Raising a lower bound with T1 and T2 operators, a few at a time: 4 electrons in 5 orbitals of diazomethane, with one electron added

Diazomethane (CH₂N₂, SMILES C=[N+]=[N-], with its heavy atoms numbered from the left). Bond lengths in Å: C–N2 1.25; N2–N3 1.13. We keep 4 electrons in 5 localized RHF/6-31G* orbitals, and freeze the other 18. Filled in the mean field: 1 = σ(C–N2), 2 = π(N2–N3). Empty: 3 = σ*(C–N2), 4 = outer π(N2–N3), 5 = outer σ(C–N2–N3). Outer orbitals lie beyond the valence shells.

Let a_p and b_p remove an up and a down electron from orbital p, and E_pq = a_p†a_q + b_p†b_q. Then H = Σ h_pq E_pq + ½ Σ (pq|rs) (E_pq E_rs − δ_qr E_ps) is defined by these rounded integrals, with h_pq = h_qp and (pq|rs) = (qp|rs) = (rs|pq). Any others are set to zero. That can drop small repulsion integrals, apart from their mean field, which we add to h. With that and the rounding, this H is only a model of the active space. Energies are in millihartree.
h11 = −2722, h22 = −1828, h33 = −1118, h44 = −580, h55 = −403, h13 = 201, h15 = 124, h24 = 230, h35 = 64
(11|11) = 845, (11|22) = 371, (11|33) = 733, (11|44) = 304, (11|55) = 499, (22|22) = 576, (22|33) = 340, (22|44) = 491, (22|55) = 454, (33|33) = 715, (33|44) = 277, (33|55) = 448, (44|44) = 457, (44|55) = 386, (55|55) = 455
(12|12) = 7, (13|13) = 155, (14|14) = 2, (15|15) = 59, (23|23) = 7, (24|24) = 89, (25|25) = 48, (34|34) = 2, (35|35) = 21, (45|45) = 12
(11|13) = −81, (11|15) = −128, (11|24) = −54, (11|35) = −35, (22|13) = −62, (22|15) = 3, (22|24) = −124, (22|35) = −25, (33|13) = −20, (33|15) = −101, (33|24) = −47, (33|35) = −34, (44|13) = −47, (44|15) = 5, (44|24) = −84, (44|35) = −18, (55|13) = −45, (55|15) = −34, (55|24) = −69, (55|35) = −31
(12|14) = −2, (12|23) = −4, (12|25) = 2, (12|34) = 2, (12|45) = 2, (13|15) = −5, (13|24) = 22, (13|35) = −17, (14|25) = 4, (15|35) = 7, (23|25) = −4, (23|34) = −3, (24|35) = 9, (25|34) = 3, (25|45) = 10

Here we add one electron, and keep the same orbitals and geometry.

E₀ is the lowest energy of this finite-basis H for N↑ = 3 up and N↓ = 2 down electrons. Write u_p = a_p†a_p and d_p = b_p†b_p for the occupations. ⟨H⟩ is linear in the moments, the expectation values of normal-ordered products, which make up the reduced density matrices (RDMs). As H is real, we can take the state to be real, so that a product and its adjoint have the same moment. Minimizing ⟨H⟩ over all values of the moments that meet a chosen set of necessary conditions is a semidefinite program, and gives a lower bound (the variational 2-RDM method, or bootstrap).

The N-representability conditions that we impose are:
- Sum rules: ⟨(N↑ − 3)X⟩ = ⟨(N↓ − 2)X⟩ = 0, where X is 1, a_p†a_q or b_p†b_q.
- The square O†O has ⟨O†O⟩ ≥ 0 for every real combination O of the operators in a chosen basis, so that their moment matrix ⟨A†B⟩ is positive semidefinite. It has a block for each way of changing N↑ and N↓: a†a (with b†b and 1), a†b, b†a, aa, ba, bb, a†a†, a†b†, b†b†, a, b, a† and b†. Complete blocks give the P (pair), Q (hole pair) and G (particle–hole) conditions.

For a cubic operator O, the three-body terms cancel in the anticommutator {O†, O} = O†O + OO†, which we take as its square. So ⟨{O†, O}⟩ ≥ 0 is one more condition on the same moments (Erdahl). Cubic operators in the basis get blocks of their own, with entries ⟨{A†, B}⟩. The blocks are a†aa (with b†ba), b†bb (with a†ba), a†bb and b†aa, which if complete give the T2 condition, and aaa, baa, bba and bbb, which give T1.

This H is small enough to diagonalize, so we do that first. To make a trial state, we take the main kets of the exact lowest state, and optimize and round their amplitudes. This trial state, which we don't normalize, gives an upper bound. In its kets, pq creates the singlet pair a_p†b_q† + a_q†b_p†, pp creates a_p†b_p†, and a lone p creates a_p†.
ψ = 1000|11 22 3⟩ + 84|11 22 5⟩ + 54|15 22 3⟩ − 44|11 44 3⟩ + 43|11 24 3⟩ − 16|22 33 1⟩ − 15|22 55 3⟩ − 14|11 55 3⟩ + 14|13 22 5⟩ + 8|24 33 1⟩ − 5|22 33 5⟩ + 4|11 23 4⟩ − 4|11 44 5⟩ − 2|11 25 4⟩ − 2|14 25 3⟩ + 2|15 24 3⟩ − 2|15 44 3⟩ − |11 33 5⟩ − |24 55 3⟩
Its energy is U ≈ −5366.001, and its correlation energy, counted from the determinant of its most occupied natural orbitals, is 7.1. The orbitals hold 1.99, 1.99, 0.99, 0.01 and 0.01 electrons, each rounded separately. By the gap we mean U minus the lower bound, and by a gain or loss a rise or fall of the lower bound. We also use E₀ to judge our progress and decide when to stop.

We start with every linear and quadratic operator in the basis. The bound is then −5366.624.

At each step we look for single operators or small groups that would rule out the current minimizer, and shortlist them, mainly by cheap estimates that use ψ. We try each candidate by solving again, and keep the one that raises the bound most per operator. Those that we show or work through are picked afterwards: the winner, and a sample that favours large gains and violations. Choices are made before rounding, and ties or very near ties are broken arbitrarily. Gains, losses and computed bounds follow from the rounded gaps, so a very small gain or loss shows as zero. Moments, matrix entries, weights and other diagnostics are each rounded from unrounded values, so they can disagree in the last digits, or show as zero when small. Numbers are computed in floating point unless they are called proved. Proved bounds are rounded outwards, and the windows between them come from the printed numbers, as do percentages. By the minimizer we mean the optimal moments, taken near their analytic centre if they aren't unique.

In tables, O combines the new operators, and perhaps some already in the basis, so that its square has a negative average at the minimizer.

Steps 1 to 4, showing only what we keep:
step | gap | add | O | ⟨{O†, O}⟩ | in ψ | gain
1 | 0.623 | b3b1a3 | b3b1a3 | −0.00024 | 0.000001 | 0.062
2 | 0.561 | b3b1a1, b3b1a5 | b3b1a1 − 0.3 b3b1a5 | −0.00022 | 0.000019 | 0.086
3 | 0.475 | b5b1a3 | b5b1a3 − 0.8 b3b1a3 − 0.3 b3b1a5 | −0.00025 | 0.00023 | 0.026
4 | 0.449 | b3b2a2, b4b3a4 | b5b1a3 + 0.6 b3b2a2 − 0.5 b3b1a5 − 0.03 b4b3a4 | −0.00019 | 0.00018 | 0.032

The dual solution is a certificate: it writes ⟨H⟩ as the bound plus nonnegative terms, such as weighted squares. A term's slack is its value in ψ, so the slacks add up to the gap and show where the bound, or ψ, falls short. In a tight certificate, an operator's square can therefore have a large weight only if the operator nearly annihilates ψ. A certificate's split into squares isn't unique, so squares that we quote in different places can come from different splits.

Step 5. The gap is 0.417. We try 25 candidates.
Terms with most slack, taking at most one from each block: the square of a4†a5 − 0.4 b5†b4 − 0.39 a1†a2 + 0.26 b2†b1 + … with weight 157 has 0.09; the square of a2†a4† + 0.13 a3†a5† + 0.05 a1†a3† + 0.04 a1†a5† with weight 244 has 0.05; the square of a2†b2 − 0.45 a5†b5 + 0.38 a4†b4 − 0.16 a1†b1 + … with weight 621 has 0.032.
As a check, we then solve for each operator not yet in block bba, with these gains: b2b1a1 → 0.000; b4b1a1 → 0.000; b5b1a1 → 0.003; b3b2a1 → 0.000; b4b2a1 → 0.000; b5b2a1 → 0.000; b4b3a1 → 0.000; b5b3a1 → 0.003; b5b4a1 → 0.000; b2b1a2 → 0.032; b3b1a2 → 0.000; b4b1a2 → 0.025; b5b1a2 → 0.000; b4b2a2 → 0.000; b5b2a2 → 0.009; b4b3a2 → 0.007; b5b3a2 → 0.000; b5b4a2 → 0.000; b2b1a3 → 0.000; b4b1a3 → 0.000; b3b2a3 → 0.000; b4b2a3 → 0.001; b5b2a3 → 0.000; b4b3a3 → 0.000; b5b3a3 → 0.005; b5b4a3 → 0.000; b2b1a4 → 0.011; b3b1a4 → 0.000; b4b1a4 → 0.009; b5b1a4 → 0.000; b3b2a4 → 0.004; b4b2a4 → 0.000; b5b2a4 → 0.000; b5b3a4 → 0.000; b5b4a4 → 0.000; b2b1a5 → 0.000; b4b1a5 → 0.000; b5b1a5 → 0.011; b3b2a5 → 0.000; b4b2a5 → 0.004; b5b2a5 → 0.000; b4b3a5 → 0.000; b5b3a5 → 0.008; b5b4a5 → 0.000.
The best of these is also the best of our candidates. We keep b2b1a2, which takes three electrons from σ(C–N2) and π(N2–N3). The new certificate has b2b1a2 in the square of b3b2a2 + 0.97 b5b1a3 − 0.45 b3b1a5 + 0.017 b2b1a2 + …, with weight 216, and its cross terms with b2b1a2 supply −3.3 of the coefficient −8 of ⟨a2†b2†b3a5⟩ in ⟨H⟩.

Step 6. The gap is 0.385. We try 20 candidates, and show 9.
Slack in each block or other part of the certificate, leaving out any that rounds to zero: a†a 0.182, a†b 0.082, b†a 0.008, ba 0.034, bb 0.002, a†a† 0.044, a†b† 0.011, bba 0.022.
The minimizer has ⟨u4⟩ = 0.0043 (0.0035 in ψ). For A = b5a4a2,
⟨{A†, A}⟩ = 1 − ⟨u2⟩ − ⟨u4⟩ − ⟨d5⟩ + ⟨u2u4⟩ + ⟨u2d5⟩ + ⟨u4d5⟩ = −0.00008
So O = A has ⟨{O†, O}⟩ = −0.000080, against 0.000013 in ψ.
Adding b5a4a2 gains 0.015.
Other candidates:
add | O | ⟨{O†, O}⟩ | in ψ | gain
b2†a4a2 | b2†a4a2 | −0.000075 | 0.000028 | 0.006
b2†a4a2, b5†a5a2 | b2†a4a2 − 0.1 b5†a5a2 | −0.00017 | 0.000065 | 0.020
b2†a5a4, b5†a5a1, b5†a5a3 | b5†a5a3 + 0.5 b5†a5a1 − 0.01 b2†a5a4 | −0.00020 | 0.000075 | 0.041
b2a3a2, b5a4a2 | b5a4a2 + 0.01 b2a3a2 | −0.00019 | 0.000072 | 0.047
b5a4a2, b2a5a2 | b5a4a2 + 0.1 b2a5a2 | −0.00017 | 0.000072 | 0.045
b4b1a2 | b4b1a2 − 0.04 b2b1a2 + 0.01 b4b3a4 | −0.00010 | 0.000030 | 0.013
b4b2a3 | b3b2a2 + 0.8 b5b1a3 − 0.8 b4b2a3 − 0.5 b3b1a5 − 0.04 b4b3a4 + 0.02 b2b1a2 | −0.000070 | 0.000047 | 0.003
b5b3a5 | b3b1a5 − 0.9 b3b1a3 − 0.054 b5b3a5 | −0.000075 | 0.0000047 | 0.013
We keep b2a3a2 and b5a4a2.

Step 7. The gap is 0.338. We try 31 candidates, and show 11.
(a) The minimizer has ⟨a3†a5⟩ = 0.0824 (0.0830 in ψ; coefficient 128 in ⟨H⟩, counting every term with this moment). For A = b3b1a5, B = b3b1a3 and C = b5b3a5,
⟨{A†, A}⟩ = 1 − ⟨u5⟩ − ⟨d1⟩ − ⟨d3⟩ + ⟨u5d1⟩ + ⟨u5d3⟩ + ⟨d1d3⟩ = 0.00290
⟨{A†, B}⟩ = −⟨a3†a5⟩ + ⟨d1a3†a5⟩ + ⟨d3a3†a5⟩ = 0.000048, ⟨{B†, B}⟩ = 1 − ⟨u3⟩ − ⟨d1⟩ − ⟨d3⟩ + ⟨u3d1⟩ + ⟨u3d3⟩ + ⟨d1d3⟩ = 0.00001
⟨{A†, C}⟩ = ⟨b1†b5⟩ − ⟨u5b1†b5⟩ − ⟨d3b1†b5⟩ = 0.0535, ⟨{B†, C}⟩ = −⟨a3†b1†b5a5⟩ = −0.0002, ⟨{C†, C}⟩ = 1 − ⟨u5⟩ − ⟨d3⟩ − ⟨d5⟩ + ⟨u5d3⟩ + ⟨u5d5⟩ + ⟨d3d5⟩ = 0.988
So O = A − 0.95B − 0.05C has ⟨{O†, O}⟩ = −0.000081, against 0.000021 in ψ.
Adding b5b3a5 gains 0.020.
(b) The minimizer has ⟨a2†b1†b3a4⟩ = −0.012 (−0.008 in ψ; coefficient 44 in ⟨H⟩). For A = b4b1a2, B = b2b1a2 and C = b4b3a4,
⟨{A†, A}⟩ = 1 − ⟨u2⟩ − ⟨d1⟩ − ⟨d4⟩ + ⟨u2d1⟩ + ⟨u2d4⟩ + ⟨d1d4⟩ = 0.00184
⟨{A†, B}⟩ = −⟨b2†b4⟩ + ⟨u2b2†b4⟩ + ⟨d1b2†b4⟩ = 0.0424, ⟨{B†, B}⟩ = 1 − ⟨u2⟩ − ⟨d1⟩ − ⟨d2⟩ + ⟨u2d1⟩ + ⟨u2d2⟩ + ⟨d1d2⟩ = 0.991
⟨{A†, C}⟩ = ⟨a2†b1†b3a4⟩ = −0.0121, ⟨{B†, C}⟩ = 0, ⟨{C†, C}⟩ = 1 − ⟨u4⟩ − ⟨d3⟩ − ⟨d4⟩ + ⟨u4d3⟩ + ⟨u4d4⟩ + ⟨d3d4⟩ = 0.99
So O = A − 0.04B + 0.01C has ⟨{O†, O}⟩ = −0.00011, against 0.000030 in ψ.
Adding b4b1a2 gains 0.017.
Gains from other candidates: b2†a4a2 and b3†a3a2 → 0.006; b4a4a1 → 0.004; b1a4a2 → 0.002; b3a4a2 → 0.001; b4a4a2 and b5a5a2 → 0.016; b4a4a2, b5a5a2 and b5a5a4 → 0.037; b5b3a1 → 0.009; b4b2a3 → 0.003; b5b3a3 → 0.003.
We keep b5b3a5, which takes three electrons from σ*(C–N2) and outer σ(C–N2–N3). To see why b3b1a5 and b5b3a5 go together, note that (b3b1a5)†|15 22 3⟩ = (b5b3a5)†|11 22 3⟩. These kets have amplitudes 54 and 1000 in ψ, so they cancel in the adjoint of b3b1a5 − 0.054 b5b3a5. Its square averages to 0.000004 in ψ, against 0.0029 for b3b1a5 alone. The new certificate has b5b3a5 in the square of b5b1a3 + b3b2a2 + 0.87 b3b1a5 − 0.08 b5b3a5 + …, with weight 133, and its cross terms with b5b3a5 supply 21 of the coefficient 96 of ⟨a2†b2†b5a5⟩ in ⟨H⟩.

Step 8. The gap is 0.318. We try 29 candidates, and show 8.
(a) The minimizer has ⟨u4d2⟩ = 0.0021 (0.0016 in ψ). For A = b2†a4a2 and B = b3†a3a2,
⟨{A†, A}⟩ = ⟨d2⟩ + ⟨u2u4⟩ − ⟨u2d2⟩ − ⟨u4d2⟩ = −0.00004
⟨{A†, B}⟩ = −⟨a3†b2†b3a4⟩ = −0.0081, ⟨{B†, B}⟩ = ⟨d3⟩ + ⟨u2u3⟩ − ⟨u2d3⟩ − ⟨u3d3⟩ = 0.99
So O = A + 0.01B has ⟨{O†, O}⟩ = −0.00010, against 0.000048 in ψ.
Adding b2†a4a2 and b3†a3a2 gains 0.007, and separately they gain 0.001 and 0.000.
(b) The minimizer has ⟨u4⟩ = 0.0042 (0.0035 in ψ). For A = b4a4a2, B = b5a5a2 and C = b5a5a4,
⟨{A†, A}⟩ = 1 − ⟨u2⟩ − ⟨u4⟩ − ⟨d4⟩ + ⟨u2u4⟩ + ⟨u2d4⟩ + ⟨u4d4⟩ = −0.00001
⟨{A†, B}⟩ = ⟨a4†b4†b5a5⟩ = 0.00062, ⟨{B†, B}⟩ = 1 − ⟨u2⟩ − ⟨u5⟩ − ⟨d5⟩ + ⟨u2u5⟩ + ⟨u2d5⟩ + ⟨u5d5⟩ = 0.0036
⟨{A†, C}⟩ = −⟨a2†b4†b5a5⟩ = 0.001, ⟨{B†, C}⟩ = −⟨a2†a4⟩ + ⟨u5a2†a4⟩ + ⟨d5a2†a4⟩ = −0.037, ⟨{C†, C}⟩ = 1 − ⟨u4⟩ − ⟨u5⟩ − ⟨d5⟩ + ⟨u4u5⟩ + ⟨u4d5⟩ + ⟨u5d5⟩ = 0.98
So O = A − 0.3B − 0.01C has ⟨{O†, O}⟩ = −0.00020, against 0.000030 in ψ.
Adding b4a4a2, b5a5a2 and b5a5a4 gains 0.031, and separately they gain 0.000, 0.000 and 0.000.
(c) The minimizer has ⟨a2†b1†b3a4⟩ = −0.012 (−0.008 in ψ; coefficient 44 in ⟨H⟩). For A = b4b1a2, B = b2b1a2 and C = b4b3a4,
⟨{A†, A}⟩ = 1 − ⟨u2⟩ − ⟨d1⟩ − ⟨d4⟩ + ⟨u2d1⟩ + ⟨u2d4⟩ + ⟨d1d4⟩ = 0.00186
⟨{A†, B}⟩ = −⟨b2†b4⟩ + ⟨u2b2†b4⟩ + ⟨d1b2†b4⟩ = 0.0424, ⟨{B†, B}⟩ = 1 − ⟨u2⟩ − ⟨d1⟩ − ⟨d2⟩ + ⟨u2d1⟩ + ⟨u2d2⟩ + ⟨d1d2⟩ = 0.991
⟨{A†, C}⟩ = ⟨a2†b1†b3a4⟩ = −0.0119, ⟨{B†, C}⟩ = 0, ⟨{C†, C}⟩ = 1 − ⟨u4⟩ − ⟨d3⟩ − ⟨d4⟩ + ⟨u4d3⟩ + ⟨u4d4⟩ + ⟨d3d4⟩ = 0.99
So O = A − 0.04B + 0.01C has ⟨{O†, O}⟩ = −0.000085, against 0.000030 in ψ.
Adding b4b1a2 gains 0.016.
Gains from other candidates: b3a4a2 → 0.001; b4b2a3 → 0.002; b4b1a4, b5b2a4 and b4b2a5 → 0.028; b3b2a4 → 0.001; b5b1a5 → 0.001.
We keep b4b1a2, which takes three electrons from σ(C–N2), π(N2–N3) and outer π(N2–N3). Note that b4b1a2|11 24 3⟩ = b2b1a2|11 22 3⟩. These kets have amplitudes 43 and 1000 in ψ, so they cancel in b4b1a2 − 0.043 b2b1a2. Its square averages to 0.000080 in ψ, against 0.0019 for b4b1a2 alone. The new certificate has b4b1a2 in the square of b3b1a3 − 0.84 b4b1a2 + 0.79 b3b2a2 + 0.05 b2b1a2 − 0.04 b4b3a4 + …, with weight 164, and its cross terms with b4b1a2 supply 12 of the coefficient 44 of ⟨a2†b1†b3a4⟩ in ⟨H⟩.

Step 9. The gap is 0.302. We try 44 candidates, and show 7.
Gains from some candidates: b2†a4a2 and b3†a3a2 → 0.006; b2a2a1 → 0.007; b4a2a1 → 0.005; b4a4a1 → 0.008; b5b4a2 → 0.001; b4b2a3 → 0.003; b4b1a4, b5b4a4 and b4b2a5 → 0.027.
A larger group can help where its members can't. So when progress is slow, we may also add many of a block's operators at once, and repeatedly drop those that the certificate needs least. Of the groups along the way that are small enough for one step (never over 14) and keep over 15% of the gain that the pruning starts with, we take the one that gains most per operator. Blocks that are hardly violated or lack fewer than four operators are left out. A dash means that the operators added gain too little to be worth pruning, or that pruning left no such group. In blocks a†aa and b†bb the pruning starts from only 64 of the missing operators.
block | lowest eigenvalue if complete | missing operators | gain from all | group left by pruning | its gain | per operator
a†aa | −0.00039 | 175 | 0.285 | a1†a4a2, b1†b4a2, b2†b4a1, b2†b1a2, b2†b3a2, b2†b5a2, b2†b1a4, b5†b4a4 | 0.007 | 0.0009
b†bb | −0.00038 | 175 | 0.285 | – | – | –
a†bb | −0.00020 | 50 | 0.157 | a1†b5b3, a2†b2b1, a2†b4b3, a3†b5b3, a4†b2b1, a4†b3b2, a4†b5b2, a5†b5b1, a5†b5b3 | 0.057 | 0.0063
b†aa | −0.00024 | 50 | 0.117 | – | – | –
baa | −0.00029 | 48 | 0.221 | b5a2a1, b4a4a1, b1a3a2, b3a3a2, b4a4a2, b1a5a2, b4a5a2, b5a5a2, b1a4a3, b4a4a3, b5a4a3, b2a5a4, b3a5a4, b4a5a4 | 0.127 | 0.0091
bba | −0.00023 | 41 | 0.265 | b5b1a1, b5b2a1, b5b4a1, b5b2a2, b4b3a2, b2b1a3, b4b1a4, b3b2a4, b4b2a4, b5b4a4, b2b1a5, b5b1a5, b4b2a5, b5b2a5 | 0.140 | 0.010
We keep b5b1a1, b5b2a1, b5b4a1, b5b2a2, b4b3a2, b2b1a3, b4b1a4, b3b2a4, b4b2a4, b5b4a4, b2b1a5, b5b1a5, b4b2a5 and b5b2a5.

Step 10. The gap is 0.162. We try 31 candidates, and show 11.
Terms with most slack: the square of b2b1a5 + 0.73 b5b2a1 + 0.09 b4b2a4 − 0.08 b2b1a3 + … with weight 237 has 0.020; the square of a1†a5 + 0.85 b1†b5 − 0.81 b1†b3 − 0.83 + … with weight 238 has 0.015.
(a) For A = b2b1a5, B = b5b2a1, C = b2b1a3 and D = b4b3a5,
⟨{A†, A}⟩ = 1 − ⟨u5⟩ − ⟨d1⟩ − ⟨d2⟩ + ⟨u5d1⟩ + ⟨u5d2⟩ + ⟨d1d2⟩ = 0.008467
⟨{A†, B}⟩ = −⟨a1†b5†b1a5⟩ = −0.002160, ⟨{B†, B}⟩ = 1 − ⟨u1⟩ − ⟨d2⟩ − ⟨d5⟩ + ⟨u1d2⟩ + ⟨u1d5⟩ + ⟨d2d5⟩ = 0.002905
⟨{A†, C}⟩ = −⟨a3†a5⟩ + ⟨d1a3†a5⟩ + ⟨d2a3†a5⟩ = 0.08218, ⟨{B†, C}⟩ = −⟨a1†b5†b1a3⟩ = −0.00003, ⟨{C†, C}⟩ = 1 − ⟨u3⟩ − ⟨d1⟩ − ⟨d2⟩ + ⟨u3d1⟩ + ⟨u3d2⟩ + ⟨d1d2⟩ = 0.9854
⟨{A†, D}⟩ = ⟨b1†b2†b4b3⟩ = −0.0081, ⟨{B†, D}⟩ = 0, ⟨{C†, D}⟩ = 0, ⟨{D†, D}⟩ = 1 − ⟨u5⟩ − ⟨d3⟩ − ⟨d4⟩ + ⟨u5d3⟩ + ⟨u5d4⟩ + ⟨d3d4⟩ = 0.99
So O = A + 0.7B − 0.083C + 0.01D has ⟨{O†, O}⟩ = −0.000047, against 0.000036 in ψ.
Adding b4b3a5 gains 0.019.
(b) The minimizer has ⟨u4⟩ = 0.00386 (0.00353 in ψ). For A = b4a4a2, B = b5a5a2 and C = b5a4a1,
⟨{A†, A}⟩ = 1 − ⟨u2⟩ − ⟨u4⟩ − ⟨d4⟩ + ⟨u2u4⟩ + ⟨u2d4⟩ + ⟨u4d4⟩ = 0.000101
⟨{A†, B}⟩ = ⟨a4†b4†b5a5⟩ = 0.00065, ⟨{B†, B}⟩ = 1 − ⟨u2⟩ − ⟨u5⟩ − ⟨d5⟩ + ⟨u2u5⟩ + ⟨u2d5⟩ + ⟨u5d5⟩ = 0.0036
⟨{A†, C}⟩ = ⟨a1†b5†b4a2⟩ = 0.00002, ⟨{B†, C}⟩ = ⟨a1†a4†a5a2⟩ = −0.00142, ⟨{C†, C}⟩ = 1 − ⟨u1⟩ − ⟨u4⟩ − ⟨d5⟩ + ⟨u1u4⟩ + ⟨u1d5⟩ + ⟨u4d5⟩ = 0.0016
So O = A − 0.3B − 0.2C has ⟨{O†, O}⟩ = −0.000079, against 0.000050 in ψ.
Adding b5a4a1, b4a4a2 and b5a5a2 gains 0.011, though none of them helps alone.
Gains from other candidates: b2a4a1 → 0.001; b2b1a1 → 0.007; b2b1a1 and b4b3a5 → 0.030; b4b3a1 → 0.016; b5b3a1 → 0.018; b4b3a3 → 0.019; b2b1a4 → 0.009; b3b2a5 → 0.007; b5b4a5 → 0.016.
We keep b4b3a5, which takes three electrons from σ*(C–N2), outer π(N2–N3) and outer σ(C–N2–N3).

Step 11. The gap is 0.143. We try 31 candidates, and show 6.
Slack by part: a†a 0.037, a†b 0.031, b†a 0.005, ba 0.003, bb 0.001, a†a† 0.001, a†b† 0.007, baa 0.006, bba 0.052.
add | O | ⟨{O†, O}⟩ | in ψ | gain
b4a4a2, b5a5a2, b5a5a4 | b4a4a2 − 0.3 b5a5a2 − 0.01 b5a5a4 | −0.000075 | 0.000030 | 0.009
b4a5a2, b4a4a3, b4a5a4 | b4a5a2 − 0.4 b4a4a3 + 0.076 b4a5a4 + 0.02 b2a3a2 | −0.000083 | 0.000038 | 0.012
b2b1a1 | b2b1a5 − 0.1 b5b2a5 − 0.083 b2b1a3 − 0.04 b2b1a1 + 0.007 b4b3a5 | −0.000027 | 0.000017 | 0.011
b5b3a1 | (no short one found with round coefficients and a sizeable violation) | – | – | 0.018
b2b1a4 | b2b1a4 − 0.7 b4b2a5 − 0.55 b5b2a2 + 0.4 b5b1a1 − 0.36 b4b1a4 − 0.08 b2b1a2 | −0.000085 | 0.000075 | 0.008
b5b4a5 | b4b2a4 − 0.8 b5b4a1 − 0.4 b5b2a5 − 0.05 b5b4a5 | −0.00012 | 0.000022 | 0.012
We keep b5b3a1, which takes three electrons from σ(C–N2), σ*(C–N2) and outer σ(C–N2–N3). Note that (b5b3a1)†|15 22 3⟩ = −(b5b3a5)†|11 22 3⟩ and (b5b3a1)†|13 22 5⟩ = (b5b3a5)†|11 22 3⟩. In ψ, |15 22 3⟩, |13 22 5⟩ and |11 22 3⟩ have amplitudes 54, 14 and 1000, so they cancel in the adjoint of b5b3a1 + 0.04 b5b3a5. Its square averages to 0.000006 in ψ, against 0.0016 for b5b3a1 alone. The new certificate has b5b3a1 in the square of b5b1a5 + 0.78 b5b3a1 + 0.66 b4b3a2 + 0.12 b3b1a1 + …, with weight 410, and its cross terms with b5b3a1 supply −79 of the coefficient −256 of ⟨u1b1†b5⟩ in ⟨H⟩.

Step 12. The gap is 0.125. We try 31 candidates.
As a check, we then solve for each operator not yet in block bba, with these gains: b2b1a1 → 0.005; b4b1a1 → 0.005; b3b2a1 → 0.000; b4b2a1 → 0.002; b4b3a1 → 0.003; b3b1a2 → 0.001; b5b1a2 → 0.000; b4b2a2 → 0.006; b5b3a2 → 0.000; b5b4a2 → 0.008; b4b1a3 → 0.002; b3b2a3 → 0.000; b4b2a3 → 0.001; b5b2a3 → 0.006; b4b3a3 → 0.000; b5b3a3 → 0.004; b5b4a3 → 0.000; b2b1a4 → 0.003; b3b1a4 → 0.000; b5b1a4 → 0.000; b5b2a4 → 0.001; b5b3a4 → 0.001; b4b1a5 → 0.005; b3b2a5 → 0.001; b5b4a5 → 0.003.
The best of these is also the best of our candidates. We keep b5b4a2, which takes three electrons from π(N2–N3), outer π(N2–N3) and outer σ(C–N2–N3). Note that (b5b4a2)†|11 24 3⟩ = −(b5b4a4)†|11 22 3⟩ and (b5b4a2)†|11 23 4⟩ = (b5b4a4)†|11 22 3⟩. In ψ, |11 24 3⟩, |11 23 4⟩ and |11 22 3⟩ have amplitudes 43, 4 and 1000, so they cancel in the adjoint of b5b4a2 + 0.039 b5b4a4. Its square averages to 0.00010 in ψ, against 0.0016 for b5b4a2 alone. The new certificate has b5b4a2 in the square of b4b2a5 − 0.77 b5b3a1 + 0.71 b3b1a5 − 0.5 b5b4a2 − 0.37 b4b3a2 + …, with weight 250, and its cross terms with b5b4a2 supply 92 of the coefficient 128 of ⟨b3†b5⟩ in ⟨H⟩.

Step 13. The gap is 0.117. We try 31 candidates, and show 2.
Terms with most slack: the square of b4b2a5 + 0.55 b5b1a5 + 0.45 b4b1a4 + 0.43 b4b3a2 + … with weight 283 has 0.015; the square of a1†a5 + 0.72 b1†b5 − 0.7 b1†b3 − 0.62 + … with weight 487 has 0.010.
add | O | ⟨{O†, O}⟩ | in ψ | gain
b4b1a3, b3b2a3, b3b1a4 | b3b2a3 + 0.2 b4b1a3 − 0.1 b3b1a4 + 0.01 b2b1a3 | −0.000062 | 0.000058 | 0.012
b5b2a3 | (no short one found with round coefficients and a sizeable violation) | – | – | 0.006
We keep b5b2a3, which takes three electrons from π(N2–N3), σ*(C–N2) and outer σ(C–N2–N3). Since b5b2a3 takes an electron from the nearly empty outer σ(C–N2–N3), and its adjoint puts an electron into the nearly full π(N2–N3), both nearly annihilate ψ, and its square averages to only 0.0031 there. The new certificate has b5b2a3 in the square of b2b1a5 + 0.72 b5b2a1 + 0.21 b4b2a4 + 0.21 b5b2a3 − 0.08 b5b2a5 + …, with weight 402, and its cross terms with b5b2a3 supply −13 of the coefficient −50 of ⟨d2a3†a5⟩ in ⟨H⟩.

Step 14. The gap is 0.111. We try 31 candidates, and show 5.
add | O | ⟨{O†, O}⟩ | in ψ | gain
b2†b1a3, b4†b3a3 | b4†b3a3 + 0.3 b2†b1a3 | −0.000049 | 0.00011 | 0.003
b4b1a3, b3b2a3 | b3b2a3 + 0.2 b4b1a3 + 0.01 b2b1a3 | −0.000046 | 0.000052 | 0.011
b4b1a3, b3b2a3, b3b1a4 | b3b2a3 + 0.2 b4b1a3 − 0.1 b3b1a4 + 0.01 b2b1a3 | −0.000072 | 0.000058 | 0.015
b4b1a3, b3b2a3, b5b3a4 | b3b2a3 + 0.2 b4b1a3 + 0.01 b2b1a3 − 0.004 b5b3a4 | −0.000062 | 0.000052 | 0.016
b5b2a4 | (no short one found with round coefficients and a sizeable violation) | – | – | 0.006
We keep b5b2a4, which takes three electrons from π(N2–N3), outer π(N2–N3) and outer σ(C–N2–N3). Since b5b2a4 takes an electron from the nearly empty outer π(N2–N3), and its adjoint puts an electron into the nearly full π(N2–N3), both nearly annihilate ψ, and its square averages to only 0.0019 there. The new certificate has b5b2a4 in the square of b4b2a5 + 0.71 b3b1a5 − 0.59 b5b4a2 + 0.34 b5b2a4 + …, with weight 341.

Steps 15 to 19, showing only what we keep:
step | gap | add | O | ⟨{O†, O}⟩ | in ψ | gain
15 | 0.105 | b5b4a5 | b4b2a4 − 0.8 b5b4a1 − 0.4 b5b2a5 − 0.05 b5b4a5 | −0.000048 | 0.000022 | 0.006
16 | 0.099 | b4b1a3, b3b2a3, b5b3a4 | b3b2a3 + 0.2 b4b1a3 + 0.01 b2b1a3 − 0.004 b5b3a4 | −0.000074 | 0.000052 | 0.018
17 | 0.081 | b4b1a5 | (no short one found with round coefficients and a sizeable violation) | – | – | 0.008
18 | 0.073 | b2b1a1 | (no short one found with round coefficients and a sizeable violation) | – | – | 0.004
19 | 0.069 | b3b2a5 | (no short one found with round coefficients and a sizeable violation) | – | – | 0.005

At step 4 we also tried adding many operators at once and pruning them, but got no better small group. With 37 operators added, the bound is −5366.065 and the gap is 0.064. We stop here, because little is left to gain in this way.

Gains from completing one block: a†aa → 0.047; b†bb → 0.047; a†bb → 0.024; b†aa → 0.018; aaa → 0.000; baa → 0.034; bba → 0.027; bbb → 0.000.
Completing every cubic block would leave a gap of 0.017.

To see which of the first 18 choices still matter, we take each out of the final basis in turn:
operators | gain when added | loss if removed now
b3b1a3 | 0.062 | 0.003
b3b1a1, b3b1a5 | 0.086 | 0.016
b5b1a3 | 0.026 | 0.007
b3b2a2, b4b3a4 | 0.032 | 0.057
b2b1a2 | 0.032 | 0.013
b2a3a2, b5a4a2 | 0.047 | 0.042
b5b3a5 | 0.020 | 0.005
b4b1a2 | 0.016 | 0.003
b5b1a1, b5b2a1, b5b4a1, b5b2a2, b4b3a2, b2b1a3, b4b1a4, b3b2a4, b4b2a4, b5b4a4, b2b1a5, b5b1a5, b4b2a5, b5b2a5 | 0.140 | 0.232
b4b3a5 | 0.019 | 0.018
b5b3a1 | 0.018 | 0.008
b5b4a2 | 0.008 | 0.016
b5b2a3 | 0.006 | 0.003
b5b2a4 | 0.006 | 0.010
b5b4a5 | 0.006 | 0.009
b4b1a3, b3b2a3, b5b3a4 | 0.018 | 0.023
b4b1a5 | 0.008 | 0.006
b2b1a1 | 0.004 | 0.006

The sum-of-squares certificate for the conditions that we chose, rounded to rational numbers and verified in exact arithmetic, proves E₀ ≥ −5366.066. These are some of its main squares:
weight | operator | slack
528 | b3b1a5 − 0.26 b3b1a1 + 0.21 b4b3a2 + 0.19 b5b1a5 + … | 0.001
479 | b2b1a5 − 0.27 b5b4a1 + 0.26 b5b2a1 − 0.08 b2b1a3 + … | 0.003
422 | b5b3a1 + 0.42 b3b2a2 + 0.26 b5b1a3 + 0.17 b3b1a1 + … | 0.002
407 | b5b1a5 + 0.72 b4b3a2 − 0.59 b3b2a4 + 0.21 b5b4a2 + … | 0.007
257 | b3b2a2 + 0.61 b5b1a3 + 0.4 b5b2a2 − 0.39 b3b1a1 + … | 0.002
242 | b4b1a5 + 0.55 b5b2a1 + 0.27 b5b4a1 + 0.22 b3b2a5 + … | 0.002
Note that b2b1a5|11 22 5⟩ = b2b1a3|11 22 3⟩. These kets have amplitudes 84 and 1000 in ψ, so they cancel in b2b1a5 − 0.084 b2b1a3. Its square averages to 0.0017 in ψ, against 0.0086 for b2b1a5 alone.

With the trial state, we have proved −5366.066 ≤ E₀ ≤ −5366.001, a window of 0.065, or 0.92% of ψ's correlation energy. Our earlier diagonalization gave E₀ ≈ −5366.018, so the lower bound is off by 0.048 and the upper by 0.017.